Gap of an XYZ ferromagnet at its factorizing field on the pyrochlore lattice

Spins ½ sit on the pyrochlore lattice (each site has 6 neighbours). H sums a term h over the bonds: P + (3/2)Q, where P projects on 3|↑↑⟩ − 4|↓↓⟩ and Q on the singlet. Bound the least nonzero level Δ in the limit of large tori.

All bounds are rounded outwards (lower ones down, upper ones up). The percentage width comes from the printed bounds.

In Pauli matrices, h = 5/8 − (123/200)XX′ − (27/200)YY′ − (1/8)ZZ′ − (7/100)(Z + Z′). The two uniform products of |↑⟩ ± (√3/2)|↓⟩ have zero energy, and overlap by 1/7 per site.

Upper bounds. Call one ground state's spin 0 and the orthogonal spin 1. Then h gives 01 the energy 123/100 and 11 the energy 1/25, with amplitude −27/100 for 01 ↔ 10 and −2√3/25 for 01 ↔ 11. Waves of a few flips become orthogonal to both ground states on large tori. One flip spread evenly over all sites costs 6 × 24/25 = 144/25. The normalized uniform waves of one flip and two on bonds have the matrix [[144/25,−12/25], [−12/25,563/50]], whose lowest level gives Δ ≤ 5.719. Bloch waves of all configurations within 1, 2 moves of one flip (16, 96 per cell, 0.03 s) give 5.719, 5.717, and 99.2% of the best one's weight is on single flips. Allowing up to 4 moves gains nothing in the first 4 digits.

Lower bounds come from H² ≥ γH. In H², products of disjoint bonds are ≥ 0, and adjacent ones obey {h,h′} ≥ −c(h + h′), with c set by the worse parity sector of three spins:
on ↓↑↑, ↑↓↑, ↑↑↓, ↓↓↓: h + h′ = [[111,−75,0,−48], [−75,150,−75,0], [0,−75,111,−48], [−48,0,−48,128]]/100, {h,h′} = [[5400,−8325,7929,−6672], [−8325,11250,−8325,7200], [7929,−8325,5400,−6672], [−6672,7200,−6672,8192]]/10000, c = 0.2278 ≤ 0.228
Also h ≤ h² ≤ (3/2)h. So each bond is left with γ = 1 − 10 × 0.228 ≈ −1.3, which proves nothing.

Knabe's argument squares the star of bonds at each site, which counts each adjacent pair once and each h² twice. The star of 6 has gap ≥ 1.152. Then each bond is left with γ = 1.152 + 1.152 − 3/2, and Δ ≥ 0.804.
The triangles of bonds have gap 43/25. Square each instead, correct the count of h², and pay c for the adjacent pairs left over. Then each bond is left with γ = 2 × 1.72 − 3/2 − 6 × 0.228, and Δ ≥ 0.572.

A semidefinite program instead splits H² − γH, sharing out its nearby products and each P and Q among clusters so that every cluster's operator is ≥ 0:
clusters added | shapes so far | unknown weights | Δ ≥ | seconds
three connected sites | 2 | 4 | 1.95 | 0.09
a site with its neighbours and all their mutual bonds | 3 | 15 | 3.06 | 0.2
loops of 3 and 6 sites | 4 | 20 | 3.95 | 0.2
all connected sets of 4 | 8 | 46 | 3.98 | 0.3
all connected sets of 5 | 18 | 164 | 5.10 | 0.8
two loops with a common bond, up to 7 sites | 19 | 190 | 5.647 | 1
Without the products of disjoint bonds, the last row would give 2.91.

So 5.647 ≤ Δ ≤ 5.717, a width of 1.2% of the upper bound.